Bound states of a waveguide junction with four leads

· ← A · · · ·
· · B C · · ·
← D E F G H ·
· I J K L M N
· · · · ↓ · ↓

The lettered columns are 1, 2, 1, 2, 1 and 2 wide, and the rows, from the top, 1, 1, 1 and 1 high. Each arrow continues its row or column to infinity. With hard walls, bound the eigenvalues λₙ of −∇² below the continuum.

Bounds are rounded outwards (lower ones down, upper ones up). Gaps and binding energies come from the printed numbers.

The leads are 1 and 2 wide, so the continuum's edge is π²/4 = 2.467401. Hersch's method gives each shared border its own number p, and adds p∫ψ² over that border to the energy on one side and −p∫ψ² on the other, which changes nothing in total. Each piece then separates into intervals with these Robin coefficients at their ends (∞ at walls), and λ₁ is at least the lowest piece's level. The table gives each interval's two coefficients and its ground state, with rounded constants and coordinates measured within the piece, and adds up the exact levels, each rounded down.

piece | x ends: ground state | y ends: ground state | level ≥
A | (2.91, ∞): sin(1.35(2−x)) | (−1.1, ∞): sinh(0.553(1−y)) | 1.831 − 0.307 = 1.524
B | (∞, 0.8): sin(1.10x) | (−0.4, 1.1): sin(0.459(1−y) + 0.39) | 1.209 + 0.210 = 1.419
C | (−0.8, ∞): sin(0.759(1−x)) | (−0.7, ∞): sin(0.921(1−y)) | 0.576 + 0.847 = 1.423
D | (2.91, −1.5): sinh(1.44x + 0.54) | (0.6, ∞): sin(1.88(1−y)) | −2.088 + 3.533 = 1.445
E | (1.5, 0.2): sin(0.704x + 0.44) | (0.6, 0.4): cos(0.956y − 0.56) | 0.495 + 0.914 = 1.409
F | (−0.2, 0.9): cos(0.648x + 0.30) | (0.4, 0.7): cos(0.995y − 0.38) | 0.419 + 0.990 = 1.409
G | (−0.9, 0.6): cosh(0.910(2−x) + 0.79) | (−0.1, ∞): sin(1.50(1−y)) | −0.828 + 2.263 = 1.435
H | (−0.6, ∞): sin(1.05(1−x)) | (−0.9, ∞): sin(0.542(1−y)) | 1.108 + 0.294 = 1.402
I | (∞, −0.9): sin(0.542x) | (∞, −0.6): sin(1.05y) | 0.294 + 1.108 = 1.402
J | (0.9, 0): cos(0.522(2−x)) | (∞, −0.6): sin(1.05y) | 0.272 + 1.108 = 1.380
K | (0, −0.2): cosh(0.463x) | (∞, −0.4): sin(1.26y) | −0.215 + 1.598 = 1.383
L | (0.2, 1.6): sin(0.713(2−x) + 0.42) | (1.03, 0.1): cos(0.938y − 0.83) | 0.507 + 0.880 = 1.387
M | (−1.6, 1.6): exp(−1.6x) | (∞, 0.9): sin(1.99y) | −2.560 + 3.978 = 1.418
N | (−1.6, ∞): sinh(1.59(2−x)) | (1.03, ∞): sin(2.04(1−y)) | −2.543 + 4.156 = 1.613

The leads at A and D, with p = −2.91, have π² − 2.91² ≥ 1.401 and the leads at L and N, with p = −1.03, have π²/4 − 1.03² ≥ 1.406. So λ₁ ≥ 1.380.

Cutting off a lead 1.5 widths down with a Robin wall of coefficient κ leaves a tail that costs at least its threshold minus κ². So λₙ is at least the smaller of that and the cut region's n-th level, which finite elements bound by Lehmann–Goerisch. The same functions, with tails that decay at the rate κ, give upper bounds. Binding is the edge minus the upper bound.

n | widest lead's κ | lower | upper | binding/edge | gap/binding
1 | 0.9527 | 1.55944 | 1.55947 | 36.8% | 0.0033%
2 | 0.5759 | 2.13557 | 2.13561 | 13.4% | 0.012%

Neumann cuts at the arrows' tails (Robin ones in narrower leads) leave level 3 at or above 3.466, so exactly two levels lie below the edge. The maps give the trial probabilities in percent (uncertified), with the sign of ψ, or ± where both signs matter.

n = 1, with 1% in the leads:
 ·  2  ·  ·  ·  ·
 · 17  3  ·  ·  ·
 1 35 13  4 <1  ·
 1 11  6  6 <1 <1

n = 2, with 23% in the leads:
  ·  −1   ·   ·   ·   ·
  ·  −5  <1   ·   ·   ·
 <1  −8  ±1 +15  +2   ·
 <1  −2  +2 +38  +3  <1